Casimir bounds for Cr₂CuNi as a cubane

Sites 1, 2 are Cr³⁺ (s = 3/2); site 3 is Cu²⁺ (s = 1/2); site 4 is Ni²⁺ (s = 1). H = Σ J Sᵢ·Sⱼ over 6 bonds (model values, cm⁻¹):
J = 60 on 3–4
J = 20 on 1–2
J = 12 on 1–4, 2–4
J = −10 on 1–3, 2–3
Bound E₀, the lowest of its 96 energies, by splitting H into solvable pieces.

Bounds are rounded outwards (lower ones down, upper ones up). Gaps, the slack and its shares come from the printed numbers.

If H is a sum of pieces, E₀ is at least the sum of their lowest eigenvalues. S(A) sums the spins on the sites A, so S(A)² = Σ s(s+1) + 2Σ Sᵢ·Sⱼ. Two such spins of sizes a and b, coupled to c (written a ⊗ b → c), have S(A)·S(B) = [c(c+1) − a(a+1) − b(b+1)]/2. Images are under (1 2).

Minimizing each bond, E₀ ≥ −20×(3/2)×(3/2 + 1) − 2×10×(1/2)×(3/2) − 2×12×1×(3/2 + 1) − 60×(1/2)×(1 + 1) = −210. That would need S₄·S(1,2,3) = −2×2.5 − 1 = −6, below its minimum −4.5.

A star is a site with some of its neighbours. A linear program shares the couplings among stars:
  2 S₄·S(1,2,3) ≥ −2×1×(7/2 + 1) = −9
  10 S₁·S(2,4) ≥ −10×(3/2)×(5/2 + 1) = −52.5; likewise S₂·S(1,4)
  −10 S₁·S₃ ≥ −10×(3/2)×(1/2) = −7.5; likewise S₂·S₃
  58 S₃·S₄ ≥ −58×(1/2)×(1 + 1) = −58
Pairs in several pieces get their full J: 2×10 = 20 on 1–2; 10 + 2 = 12 on 1–4; 58 + 2 = 60 on 3–4 (and pairs equivalent by symmetry). So E₀ ≥ −9 − 2×52.5 − 2×7.5 − 58 = −187. No weights do better: ⟨Sᵢ·Sⱼ⟩ = −3.5 on 1–2; 0.75 on 1–3, 2–3; −1.75 on 1–4, 2–4; −1 on 3–4 obeys all such inequalities at this energy. But it makes S(1,2,4)² = 9.5 + 2×(−3.5 − 2×1.75) = −4.5, below its minimum 0.

Adding triangles and tetrahedra:
  6 S(1,2,4)² ≥ 0
  8 S₁·S₂ ≥ −8×(3/2)×(3/2 + 1) = −30
  −10 S₁·S₃ ≥ −10×(3/2)×(1/2) = −7.5; likewise S₂·S₃
  60 S₃·S₄ ≥ −60×(1/2)×(1 + 1) = −60
Pairs in several pieces get their full J: 12 + 8 = 20 on 1–2 (and pairs equivalent by symmetry). Subtract the squares' s(s+1) terms, 12×3.75 + 6×2 = 57. So E₀ ≥ −30 − 2×7.5 − 60 − 57 = −162. Bicliques such as S(1,2)·S(3,4) gain nothing.

S(A)², S(B)² and S(A)·S(B) commute, so mixed pieces are solvable too, bonded or not:
  12 S₄·S(1,2,3) + 5 S(1,2,3)² is least at 1 ⊗ 3/2 → 1/2: 12×(−2.5) + 5×3.75 = −11.25
  −20 S₃·S(1,2) + 5 S(1,2)² is least at 1/2 ⊗ 1 → 3/2: −20×0.5 + 5×2 = 0
  48 S₃·S₄ ≥ −48×(1/2)×(1 + 1) = −48
Pairs in several pieces get their full J: 2×10 = 20 on 1–2; 10 − 20 = −10 on 1–3; 48 + 12 = 60 on 3–4. Subtract the squares' s(s+1) terms, 20×3.75 + 5×0.75 = 78.75. So E₀ ≥ −11.25 − 48 − 78.75 = −138.

Any state's mean energy bounds E₀ from above. A collinear state with 2, 3 down frustrates 1–3, 1–4 and gives −45 − 30 − 18 − 7.5 + 7.5 + 18 = −75. In a coupled state Sᵢ acts as gᵢS(A) (projection theorem), with g = 1 at first. Joining A to B adds the energy K times the product S(A)·S(B), where K = Σ J gᵢgⱼ over the bonds between them:
  S₃ with S₄, 1/2 ⊗ 1 → 1/2: product (0.75 − 0.75 − 2)/2 = −1, K = 60, energy −60.
  S₁ with S₂, 3/2 ⊗ 3/2 → 0: product (0 − 3.75 − 3.75)/2 = −3.75, K = 20, energy −75.
So E₀ ≤ −60 − 75 = −135, with S = 1/2 carried by S(3,4).

method | certified E₀ | relative gap to −135.42
6 bonds | ≥ −210.00 | 55%
+ 16 stars | ≥ −187.00 | 38%
+ 5 triangles and tetrahedra | ≥ −162.00 | 20%
+ 3 bicliques | ≥ −162.00 | 20%
3 pieces as above | ≥ −138.00 | 1.9%
SDP, ⟨O†O⟩ ≥ 0 for O linear in the spins (4 moments, <0.1 s) | ≥ −164.91 | 22%
SDP, O quadratic (13 moments, <0.1 s) | ≥ −140.08 | 3.4%
collinear | ≤ −75.00 | 45%
coupled | ≤ −135.00 | 0.31%
diagonalization (blocks ≤ 6, <0.1 s) | −135.43 to −135.42 | 0

Uncertified ⟨Sᵢ·Sⱼ⟩, averaged over images, in the ground state (coupled state in brackets): −2.75 (−3.75) on 1–2, 0.21 (0.00) on 1–3, −0.72 (0.00) on 1–4, −0.98 (−1.00) on 3–4. The last split's slack, −135.42 + 138 = 2.58, divides among its pieces by how far their means in that state (from unrounded correlations) exceed their minima:
piece | mean | minimum | share with images
−20 S₃·S(1,2) + 5 S(1,2)² | 1.63 | 0 | 63%
48 S₃·S₄ | −47.21 | −48 | 31%
12 S₄·S(1,2,3) + 5 S(1,2,3)² | −11.09 | −11.25 | 6%

Diagonalization finds S = 1/2 for the ground state. It puts other total spins, led by 3/2, above −108.74, so at least 26.68 cm⁻¹ higher.